Is there a complete gap above band 2 of a body-centred tetragonal lattice with space group I4₁md?

An atom in the infinite continuum has H = −∇² + V with

V = −2 (cos x cos z − cos y sin z) − 2.5 cos x cos y cos 2z.

The coordinates are the phases bᵢ·r of the conventional cell's reciprocal basis, so ∇² = ∂x² + ∂y² + 0.75∂z², with energies in units of ħ²b₁²/2m. Reciprocal vectors G = (h, j, l) have integer entries with h + j + l even, and |G|² = h² + j² + 0.75l². Bound Δ = min E₃(k) − max E₂(k), over the whole Brillouin zone of the primitive cell.

Bounds are rounded outwards (lower ones down, upper ones up), and squared distances are rounded up. Percentages and bounds on Δ come from the printed numbers, unless marked “before rounding” or “by slope”.

Term by term V ≥ −(2×2 + 2.5×1) = −6.5, and subdividing the cell proves V ≥ v = −4.67. Treated as separate oscillators (uncertified), the wells give Δ ≈ 2.3.

well at (in units of π) | per primitive cell | V | curvatures κ | quanta √(2κ) | lowest level
(0, 1, 0.45) | 2 | −4.67 | 2.69, 4.33, 8.81 | 2.32, 2.94, 4.20 | 0.06
(0, 0, 1.08) | 2 | −0.75 | 0.247, 2.69, 5.47 | 0.703, 2.32, 3.31 | 2.42

Symmetry and time reversal leave 1/16 of the zone, a polyhedron with corners Γ = (0, 0, 0), (1/2, 1/2, 0), (1/2, 1/2, 1/2), (0, 0, 1), (7/8, 0, 0), (1/8, 0, 1), (7/8, 1/8, 0) and (1/8, 1/8, 1), where |k|² ≤ 25/32. Plane waves up to a cutoff give upper bounds. On the rest H(k) ≥ d(G) = (|G| − |k|max)² − 4.67. If every d exceeds 0.7, subtracting Σ V|G⟩⟨G|V/(d − 0.7) over them (Schur) gives a lower matrix, whose levels below 0.7 are lower bounds at every k. Where a coarse search puts the edges, the two matrices give:

G² up to | waves | least d | E₂ at Γ | E₃ at (0, 0, 1)
5 | 27 | (√5.75 − 0.884)² − 4.67 ≈ −2.4 | ≤ −0.132, no lower bound | ≤ 0.486, no lower bound
8 | 63 | (√9.75 − 0.884)² − 4.67 ≈ 0.3 | ≤ −0.402, no lower bound | ≤ 0.364, no lower bound
14 | 145 | (√15.75 − 0.884)² − 4.67 ≈ 4.8 | [−0.4509, −0.4435] | [0.303, 0.318]
23.75 | 305 | (√25.75 − 0.884)² − 4.67 ≈ 12.9 | [−0.44600, −0.44586] | [0.31123, 0.31143]

With 305 waves, the symmetry points and corners show that Δ ≤ 0.312 + 0.446 = 0.758:

k | levels for V = 0 | lower bands, roughly | E₂ | E₃
Γ | 0, 7/4 (×8) | −1.13 | [−0.446, −0.445] | [0.574, 0.575]
(1/2, 0, 1/2) | 7/16 (×2), 23/16 (×4) | −0.99 | [−0.682, −0.681] | [0.443, 0.444]
(1/2, 1/2, 0) | 1/2 (×2), 5/4 (×4) | −0.86 | [−0.858, −0.857] | [0.502, 0.504]
(1/2, 1/2, 1/2) | 11/16 (×4) | −0.86 | [−0.856, −0.855] | [0.451, 0.452]
(0, 0, 1) | 3/4 (×2), 1 (×4) | −0.83 | [−0.828, −0.827] | [0.311, 0.312]
(7/8, 0, 0) | 0.77 (×3) | −0.84 | [−0.817, −0.816] | [0.319, 0.320]
(7/8, 1/8, 0) | 25/32 (×4) | −0.83 | [−0.832, −0.831] | [0.328, 0.329]

In between, use that H(k) − |k|² is affine in k. Cut the domain into five cells and freeze the two lowest states of each centre. Their top Ritz value is at least E₂ and convex in k, so the corners prove E₂ ≤ 0.116:

corners | top Ritz value there
Γ, (0, 0, 1), (1/8, 0, 1), (1/8, 1/8, 1) | 0.116, −0.769, −0.770, −0.770
Γ, (1/2, 1/2, 0), (1/2, 1/2, 1/2), (7/8, 1/8, 0) | −0.033, −0.780, −0.660, −0.598
Γ, (1/2, 1/2, 1/2), (1/8, 0, 1), (1/8, 1/8, 1) | 0.008, −0.544, −0.639, −0.695
Γ, (1/2, 1/2, 1/2), (7/8, 0, 0), (1/8, 0, 1) | −0.093, −0.631, −0.326, −0.267
Γ, (1/2, 1/2, 1/2), (7/8, 0, 0), (7/8, 1/8, 0) | −0.042, −0.519, −0.664, −0.687

For E₃, cut the domain afresh, and in each cell add to the lower matrix a large multiple of the projector on the centre's two lowest states. That has rank two, so the least eigenvalue μ is still at most E₃. For any point c, μ − |k − c|² is concave in k, so its least value at the corners bounds the whole cell. With rounded entries this gives E₃ ≥ −0.226:

corners | μ there | c | squared distance to c | least difference
Γ, (0, 0, 1), (1/8, 0, 1), (1/8, 1/8, 1) | 0.562, 0.302, 0.309, 0.304 | (0.06, 0.06, 0.67) | 0.344, 0.089, 0.090, 0.091 | 0.213
Γ, (1/2, 1/2, 0), (1/2, 1/2, 1/2), (7/8, 1/8, 0) | 0.269, 0.454, 0.332, 0.154 | (0.5, 0.1, 0.03) | 0.261, 0.161, 0.326, 0.142 | 0.006
Γ, (1/2, 1/2, 1/2), (1/8, 0, 1), (1/8, 1/8, 1) | 0.467, 0.290, 0.253, 0.298 | (0.23, 0.17, 0.61) | 0.361, 0.191, 0.154, 0.128 | 0.099
Γ, (1/2, 1/2, 1/2), (7/8, 0, 0), (1/8, 0, 1) | 0.361, 0.310, 0.066, 0.148 | (0.52, 0, 0.47) | 0.437, 0.252, 0.292, 0.367 | −0.226
Γ, (1/2, 1/2, 1/2), (7/8, 0, 0), (7/8, 1/8, 0) | 0.259, 0.259, 0.197, 0.209 | (0.47, 0.12, 0.12) | 0.247, 0.254, 0.190, 0.175 | 0.005

Conversely, E₂ ≥ −0.4460 at Γ and E₃ ≤ 0.31143 at (0, 0, 1), so Δ ≤ 0.75743. The slack is the distance to that, as a share of its size. Now bisect the worst cell repeatedly, each half keeping its parent's bound if that is better. Here the corner values and distances aren't rounded. For comparison, the last column uses only that √(E + 4.67) has slope at most 1 in k, with at least as many cells.

cells | max E₂ ≤ | min E₃ ≥ | Δ ≥ | slack | time | Δ ≥, by slope
5 + 5 | 0.116 | −0.223 | −0.339 | 145% | 0.9 s | −4.489
8 + 8 | −0.033 | 0.009 | 0.042 | 94% | 1.8 s | −3.901
40 + 40 | −0.384 | 0.246 | 0.630 | 17% | 12 s | −1.848
200 + 200 | −0.4458 | 0.3102 | 0.7560 | 0.19% | 68 s | −0.622

So 0.7560 ≤ Δ ≤ 0.75743, and the gap is complete. Before rounding, the cutoff's uncertainty in the two levels behind the upper bound makes up 25% of this interval. Discarding the cells whose bounds rule them out puts the maximum within 0.12 of Γ, up to symmetry. The oscillator estimate is about 3.0 times the gap.

The same proof at other depths gives:

V scaled by | max E₂ | min E₃ | Δ
0.25 | [1.371, 1.372] | [0.714, 0.731] | [−0.658, −0.640]
0.5 | [0.824, 0.825] | [0.710, 0.719] | [−0.115, −0.105]
0.75 | [0.211, 0.212] | [0.580, 0.593] | [0.368, 0.382]
1 | [−0.4460, −0.4458] | [0.3102, 0.31143] | [0.7560, 0.75743]

The gap opens between 0.5 and 0.75 times this depth.